Ground-state bootstrap of two capacitively coupled Josephson junctions

Superconducting islands 1 and 2 and the ground, 0, are joined by the junctions 1–0 and 1–2. A junction of the default area, 1, has capacitance C and Josephson energy 4, in units of e²/2C. A further capacitance 0.5C joins 2–0. H = 4nᵀc⁻¹n + V, where c is the capacitance matrix in units of C, nⱼ = −i ∂/∂φⱼ counts Cooper pairs, with no cut-off, and
  V = −4 cos φ₁ − 4 cos(φ₁ − φ₂).
Bound the ground energy E₀ on both sides.

Bounds, including derived ones, are rounded outwards (lower ones down, upper ones up). Gaps and growth factors come from the printed numbers.

Here c = [2, −1; −1, 1.5], so the charging energy is 3n₁² + 4n₁n₂ + 4n₂². The ground state is invariant under (φ₁, φ₂) → (−φ₁, −φ₂). For an angle θ, write i[H, θ] = 2κm with [θ, m] = i, and V′ = i[m, V]. The stationarity of m sin tθ is the recursion 2κt⟨m cos tθ m⟩ = ⟨V′ sin tθ⟩ − ½κt³⟨cos tθ⟩. For instance, at t = 1:
  θ = φ₁: κ = 3, m = (3n₁ + 2n₂)/3, V′ = (12 sin φ₁ + 4 sin(φ₁ − φ₂))/3
    ⟨m cos θ m⟩ = (12 − 9⟨cos φ₁⟩ + 4⟨cos φ₂⟩ − 12⟨cos 2φ₁⟩ − 4⟨cos(2φ₁ − φ₂)⟩)/36
  θ = φ₁ − φ₂: κ = 3, m = (n₁ − 2n₂)/3, V′ = (4 sin φ₁ + 12 sin(φ₁ − φ₂))/3
    ⟨m cos θ m⟩ = (12 + 4⟨cos φ₂⟩ − 9⟨cos(φ₁ − φ₂)⟩ − 4⟨cos(2φ₁ − φ₂)⟩ − 12⟨cos(2φ₁ − 2φ₂)⟩)/36

For a real periodic F, H is the local energy ε = (H exp F)/exp F plus a positive form in the operators ∂ⱼ − ∂ⱼF. Take
  F = 0.6 cos φ₁ + 0.6 cos(φ₁ − φ₂)
  ∂₁F = −0.6 sin φ₁ − 0.6 sin(φ₁ − φ₂)
  ∂₂F = 0.6 sin(φ₁ − φ₂)
  ε = −1.08 − 2.2 cos φ₁ − 0.36 cos φ₂ + 0.54 cos 2φ₁ − 2.2 cos(φ₁ − φ₂) + 0.36 cos(2φ₁ − φ₂) + 0.54 cos(2φ₁ − 2φ₂)
A sum of squares proves ε ≥ −4.57, so E₀ ≥ −4.57. With more harmonics,
  F = 0.81 cos φ₁ + 0.1 cos φ₂ − 0.04 cos 2φ₁ + 0.81 cos(φ₁ − φ₂) − 0.02 cos(2φ₁ − φ₂) − 0.04 cos(2φ₁ − 2φ₂)
  ε = −2.0091 − 1.4728 cos φ₁ − 0.2689 cos φ₂ + 0.50415 cos 2φ₁ + 0.2268 cos(φ₁ + φ₂) − 1.4728 cos(φ₁ − φ₂) + 0.0136 cos 2φ₂ − 0.1944 cos 3φ₁ − 0.016 cos(2φ₁ + φ₂) + 0.5281 cos(2φ₁ − φ₂) + 0.2268 cos(φ₁ − 2φ₂) + 0.0096 cos 4φ₁ − 0.1296 cos(3φ₁ − φ₂) + 0.50415 cos(2φ₁ − 2φ₂) + 0.0064 cos(4φ₁ − φ₂) − 0.1296 cos(3φ₁ − 2φ₂) − 0.016 cos(2φ₁ − 3φ₂) + 0.008 cos(4φ₁ − 2φ₂) − 0.1944 cos(3φ₁ − 3φ₂) + 0.0064 cos(4φ₁ − 3φ₂) + 0.0096 cos(4φ₁ − 4φ₂)
Now ε ≥ −3.88, so E₀ ≥ −3.88.

At level L, an operator O combines products of up to L of V's exponentials, and of up to L − 1 with one nⱼ. Every state has ⟨O†O⟩ ≥ 0, and the ground state is stationary and has ⟨O†[H, O]⟩ ≥ 0 too. The least and greatest ⟨H⟩ that they allow bound E₀, by exactly checked semidefinite duals. The gap is from the lower bound to the best trial energy, relative to the energy gained from V, −E₀ ≈ 3.61.

L | operators | lower, from ⟨O†O⟩ alone | lower | upper | gap | seconds
1 | 7 | −4.21 | −4.04 | none | 0.12 | 0.06
2 | 23 | −3.677 | −3.6202 | −2.46 | 0.0028 | 0.1
3 | 51 | −3.624 | −3.61031 | −3.33 | 3.8×10⁻⁵ | 1
4 | 91 | −3.6131 | −3.6101763 | −3.44 | 4.7×10⁻⁷ | 8

Trial states give E₀ ≤ −2.64 (a product state) and E₀ ≤ −3.6101746 (all |nⱼ| ≤ 15). The bootstrap's upper bound can't pass about −3.537, the ground energy with n shifted by (0, 0.5), whose commutators are the same. With constraints left out at level 2:

restriction | lower | distance from the best trial energy grows by
no exponential multiplies an nⱼ | −3.74 | ×13
⟨O†[H, O]⟩ ≥ 0 only at level 1, stationarity kept | −3.675 | ×6.5
no product of two exponentials | −3.705 | ×9.5
no new operator uses φ₁ | −3.83 | ×22
no new operator uses φ₁ − φ₂ | −3.83 | ×22

The constraints bound other means too. The last two columns are uncertified.

mean of | certified at level 2, with ⟨H⟩ ≤ the trial energy | an optimum of ⟨O†O⟩ ≥ 0 at level 1 | product state
cos φ₁ | [0.671, 0.702] | 0.70 | 0.75
cos(φ₁ − φ₂) | [0.671, 0.702] | 0.70 | 0.40
n₁² | [0.537, 0.588] | 0.42 | 0.42
n₁n₂ | [−0.300, −0.261] | −0.21 | 0 within 10⁻⁴
n₂² | [0.309, 0.355] | 0.25 | 0.17

O = sin φ₁ − sin(φ₁ − φ₂) has zero mean, ⟨O[H, O]⟩ ≤ 2.811 and ⟨O²⟩ ≥ 0.635, so E₁ − E₀ ≤ 4.427 (diagonalization gives 3.593). Second-order perturbation theory gives −5.33, which is provably too low. The harmonic approximation min V + ½Σω, with min V ≈ −8 and ω ≈ 4, 5.66, gives −3.17, which is provably too high.